Sharing out the kinetic energy in H₄³⁺ as a rectangle

Nuclei 1,2 (charge 1) are at height z = 2, 1 from the z axis, at azimuths 0° and 180°; nuclei 3,4 (charge 1) are at height z = −2, 1 from the z axis, at azimuths 0° and 180°. They are held fixed. An electron in ℝ³, at distances r₁, …, r₄ from them, has H = −½Δ − 1/r₁ − 1/r₂ − 1/r₃ − 1/r₄ in atomic units. How well do fragments of fewer than 4 nuclei bound its ground energy E from below?

Bounds are rounded outwards (lower ones down, upper ones up). Gaps, and the percentages of them closed, come from the printed bounds.

The point group D₂h makes all 4 sites equivalent. The distances are
site | to 1 | to 2 | to 3 | to 4
1 | 0 | 2 | 4 | 4.47

If H is an average of Hamiltonians with charges on fewer sites, E is at least the average of their ground energies, since H's ground state is a trial state for each of these fragments. If each fragment's weight is shared among its images under D₂h, it's enough to match the total charge 4 on {1–4}. Single atoms do best with charge 4 each, which gives E ≥ −8. For more sites, a search with linear programs picks weights, and charges in steps of 0.25. Pairs are certified in spheroidal coordinates, larger fragments by Birman–Schwinger.

With nearest-neighbour pairs:
−½Δ − 2/r₁ − 2/r₂ (sites 2 apart) ≥ −3.185, weight 1
Its images average to H, so E ≥ −3.185.

With all pairs:
−½Δ − 2/r₁ − 2/r₄ (sites 4.47 apart) ≥ −2.453, weight 1
Its images average to H, so E ≥ −2.453.

With triples:
−½Δ − 1.25/r₁ − 1.25/r₂ − 1.5/r₃ (sites 2, 4, 4.47 apart) ≥ −1.924, weight 1
Its images average to H, so E ≥ −1.924.

All 4 nuclei together, with 18 Sturmian shells each, give −1.6354 ≤ E ≤ −1.6325 in 2.3 s. Gaps are measured from −1.6325.
fragments | site sets tried | lower | gap/(−E) | previous gap closed | added time
atoms | 1 | −8 | 390% | – | –
nearest-neighbour pairs | 1 | −3.185 | 95% | 76% | 50 ms
all pairs | 3 | −2.453 | 50% | 47% | 0.1 s
triples | 1 | −1.924 | 18% | 64% | 5.9 s

By weight, the chosen pairs are 4.47 apart, against 3.49 over all 6 pairs. Searching again without one pair and its equivalents takes −2.453 to −2.511 for {1,4}. The pair bound lets each fragment choose its own state, with these uncertified moments:
state | ⟨−½Δ⟩ | ⟨1/r⟩ at 1–4
{1,4}, charges 2, 2 | 1.97 | 1.11
all 4 | 0.51 | 0.536
On average they pay 1.97 of kinetic energy for 4.42 of attraction, where the real state pays 0.51 for 2.1.

The nuclei repel by at least 1.947, so the −1.924 from triples, unlike the atoms' bound, puts this geometry above −0.5, the energy of hydrogen and 3 distant bare nuclei.